Spectral gap of a quantum graph with twelve vertices and 17 wires

The wires are AB, AG, BD, BE, CG, DG, DI, EF, EG, FH, FI, HJ, JL of length 1; AC, BC, HK, IJ of length 3. The Hamiltonian is −d²/dx², with ψ continuous and outgoing slopes that add up to zero at each vertex, so λ₁ = 0. Bound the gap λ₂. Does an extra wire raise it or lower it?

Bounds are rounded outwards (lower ones down, upper ones up). Percentages and ratios come from the printed bounds.

Cutting HK or JL disconnects the graph, so rearrangement compares it only with an interval of the same length 25 (Nicaise): λ₂ ≥ π²/625 ≥ 0.0157.

From above, take ψ linear on each wire, with A = −5, B = −4, C = −6, D = −2, E = −2, F = 2, G = −4, H = 6, I = 1, J = 6, K = 12, L = 7.

wire | ℓ | ∫ψ′² | ∫ψ | ∫ψ²
AB | 1 | 1 | −9/2 | 61/3
AC | 3 | 1/3 | −33/2 | 91
AG | 1 | 1 | −9/2 | 61/3
BC | 3 | 4/3 | −15 | 76
BD | 1 | 4 | −3 | 28/3
BE | 1 | 4 | −3 | 28/3
CG | 1 | 4 | −5 | 76/3
DG | 1 | 4 | −3 | 28/3
DI | 1 | 9 | −1/2 | 1
EF | 1 | 16 | 0 | 4/3
EG | 1 | 4 | −3 | 28/3
FH | 1 | 16 | 4 | 52/3
FI | 1 | 1 | 3/2 | 7/3
HJ | 1 | 0 | 6 | 36
HK | 3 | 12 | 27 | 252
IJ | 3 | 25/3 | 21/2 | 43
JL | 1 | 1 | 13/2 | 127/3
all | 25 | 87 | −5/2 | 1997/3

With its mean removed, λ₂ ≤ 87/(1997/3 − (−5/2)²/25) = 1044/7985 ≤ 0.1308.

On all such functions, ∫ψ′² − 0.126∫ψ² has the diagonal (2.123, 3.081, 1.373, 2.874, 2.874, 2.874, 3.832, 2.123, 2.123, 2.123, 0.2073, 0.958) and the off-diagonals −1.021 for ℓ = 1 and −0.3963 for ℓ = 3. Of its pivots 2.12, 2.59, 1.17, 2.43, 2.34, 2.43, −0.699, 1.84, 2.94, 1.51, 0.090, 0.026, one is negative, so these functions' gap exceeds 0.126. The rest of a general ψ vanishes at the vertices, adds its energy without a cross term, and costs at least π²/9. By Cauchy–Schwarz, 1/λ₂ ≤ 1/0.126 + 9/π², so λ₂ ≥ 0.1130. Dividing the wires into equal elements, the same two arguments give:

length | nodes | lower | upper | width/upper | time
1 | 20 | 0.1193 | 0.1208 | 1.2% | 1 ms
1/2 | 45 | 0.11952 | 0.11990 | 0.32% | 3 ms
1/4 | 95 | 0.119576 | 0.119668 | 0.077% | 6 ms
1/8 | 195 | 0.119589 | 0.119612 | 0.019% | 20 ms

On a wire of length ℓ, a solution of energy k² is fixed by its end values, which allows an exact count. The number of levels below k² is Σ⌊kℓ/π⌋ plus the number of negative Gaussian pivots of the vertex matrix with diagonal Σ cot kℓ and off-diagonals −1/sin kℓ.

Here every kℓ is below π, so only the pivots count.

k | pivots, A to L | count
0.34582 | 6.14, 7.50, 3.34, 7.03, 6.79, 7.04, −2.07, 5.32, 8.37, 4.36, 0.242, 7.5×10⁻⁵ | 1
0.34583 | 6.14, 7.50, 3.34, 7.03, 6.79, 7.04, −2.07, 5.32, 8.37, 4.36, 0.242, −0.00026 | 2

The count alone gives 0.1195914 ≤ λ₂ ≤ 0.1195984, and its lower bound is 7.6 times the first one.

An extra wire adds both a connection and some length. The same count is repeated for four of the 66 pairs of vertices, starting where the trial ψ differs most.

added | ℓ | trial ψ at its vertices | new λ₂ ≥ | new λ₂ ≤ | change of midpoint
CK | 1 | −6, 12 | 0.20662 | 0.20663 | +73%
CK | 3 | −6, 12 | 0.18218 | 0.18219 | +52%
CK | 8 | −6, 12 | 0.096168 | 0.096170 | −20%
GH | 1 | −4, 6 | 0.19790 | 0.19791 | +65%
GH | 3 | −4, 6 | 0.15244 | 0.15245 | +27%
GH | 8 | −4, 6 | 0.12056 | 0.12057 | +0.81%
FL | 1 | 2, 7 | 0.12778 | 0.12779 | +6.8%
FL | 3 | 2, 7 | 0.11843 | 0.11844 | −0.97%
FL | 8 | 2, 7 | 0.087568 | 0.087570 | −27%
CG | 1 | −6, −4 | 0.11801 | 0.11802 | −1.3%
CG | 3 | −6, −4 | 0.11035 | 0.11036 | −7.7%
CG | 8 | −6, −4 | 0.088421 | 0.088422 | −26%

Among these, the largest rise is 73%, for CK of length 1, and the largest fall is 27%, for FL of length 8.